A dodecomino in the magnetic field B = 1.5

■ ■ · ■ ·
■ ■ ■ ■ ·
■ ■ ■ ■ ■

These unit squares have the origin at the picture's lower left corner. Bound the lowest eigenvalue λ₁ of the continuum (−i∇ − A)², with curl A = B and hard walls.

Bounds, including that on |A|, are rounded outwards (lower ones down, upper ones up). Percentages come from the printed bounds.

The flux is 1.5×12/2π = 2.86 quanta. Take A = B(−0.8y + 1.2, 0.2x − 0.5).

hull corner | A/B | squared
(0, 0) | (1.2, −0.5) | 1.69
(5, 0) | (1.2, 0.5) | 1.69
(5, 1) | (0.4, 0.5) | 0.41
(4, 3) | (−1.2, 0.3) | 1.53
(0, 3) | (−1.2, −0.5) | 1.69

So |A| ≤ 1.3B, and by the triangle inequality no √λₙ moves faster than 1.3 per unit of B. If the bound so carried for level n exceeds Ritz value n − 1, Lehmann–Goerisch restores tight lower bounds below n. Each step thus spends at least one level. At B = 0, where Lehmann–Goerisch starts the chain from Liu's bound on a higher level, 2.5172 ≤ λ₁ ≤ 2.5174. Each row carries one bound to the next field, checks it against the Ritz value below it, and encloses λ₁ there.

at the old B | new B | carried bound | Ritz | λ₁
λ₂₀ ≥ 28.04 | 0.1 | (√28.04 − 0.13)² ≥ 26.68 | λ₁₉ ≤ 26.49 | 2.518 to 2.519
λ₁₉ ≥ 26.30 | 0.19 | (√26.30 − 0.117)² ≥ 25.11 | λ₁₈ ≤ 24.83 | 2.521 to 2.522
λ₁₈ ≥ 24.60 | 0.21 | (√24.60 − 0.026)² ≥ 24.34 | λ₁₇ ≤ 24.20 | 2.522 to 2.523
λ₁₇ ≥ 24.05 | 0.29 | (√24.05 − 0.104)² ≥ 23.04 | λ₁₆ ≤ 22.88 | 2.527 to 2.528
λ₁₆ ≥ 22.71 | 0.3 | (√22.71 − 0.013)² ≥ 22.58 | λ₁₅ ≤ 22.33 | 2.528 to 2.529
λ₁₅ ≥ 22.16 | 0.45 | (√22.16 − 0.195)² ≥ 20.36 | λ₁₄ ≤ 20.19 | 2.542 to 2.543
λ₁₄ ≥ 20.14 | 0.51 | (√20.14 − 0.078)² ≥ 19.44 | λ₁₃ ≤ 19.35 | 2.549 to 2.550
λ₁₃ ≥ 19.23 | 0.63 | (√19.23 − 0.156)² ≥ 17.88 | λ₁₂ ≤ 17.75 | 2.566 to 2.567
λ₁₂ ≥ 17.69 | 0.71 | (√17.69 − 0.104)² ≥ 16.82 | λ₁₁ ≤ 16.69 | 2.580 to 2.581
λ₁₁ ≥ 16.64 | 0.86 | (√16.64 − 0.195)² ≥ 15.08 | λ₁₀ ≤ 14.97 | 2.609 to 2.610
λ₁₀ ≥ 14.93 | 0.97 | (√14.93 − 0.143)² ≥ 13.84 | λ₉ ≤ 13.70 | 2.634 to 2.635
λ₉ ≥ 13.64 | 1.01 | (√13.64 − 0.052)² ≥ 13.25 | λ₈ ≤ 13.16 | 2.644 to 2.645
λ₈ ≥ 13.12 | 1.19 | (√13.12 − 0.234)² ≥ 11.47 | λ₇ ≤ 11.39 | 2.692 to 2.694
λ₇ ≥ 11.32 | 1.31 | (√11.32 − 0.156)² ≥ 10.29 | λ₆ ≤ 10.13 | 2.729 to 2.730
λ₅ ≥ 9.946 | 1.5 | (√9.946 − 0.247)² ≥ 8.449 | λ₄ ≤ 7.742 | 2.79448 to 2.79473

After 15 steps with 1426 quintic functions (6.4 s), 2.79448 ≤ λ₁ ≤ 2.79473, a width of 0.090% of the magnetic shift, which is about 2.79473 − 2.5172 = 0.27753. Also 4.113 ≤ λ₂ ≤ 4.114 and 5.918 ≤ λ₃ ≤ 5.920. The Landau bound λ₁ ≥ B reaches 54% of λ₁, and the diamagnetic bound, which is the field-free 2.5172, reaches 90%. Uncertified, the field-free state has the position covariance C ≈ [0.523, −0.101; −0.101, 0.242], so its shift B² det C/tr C ≈ 0.342 in the best linear gauge is 1.23 times the true one.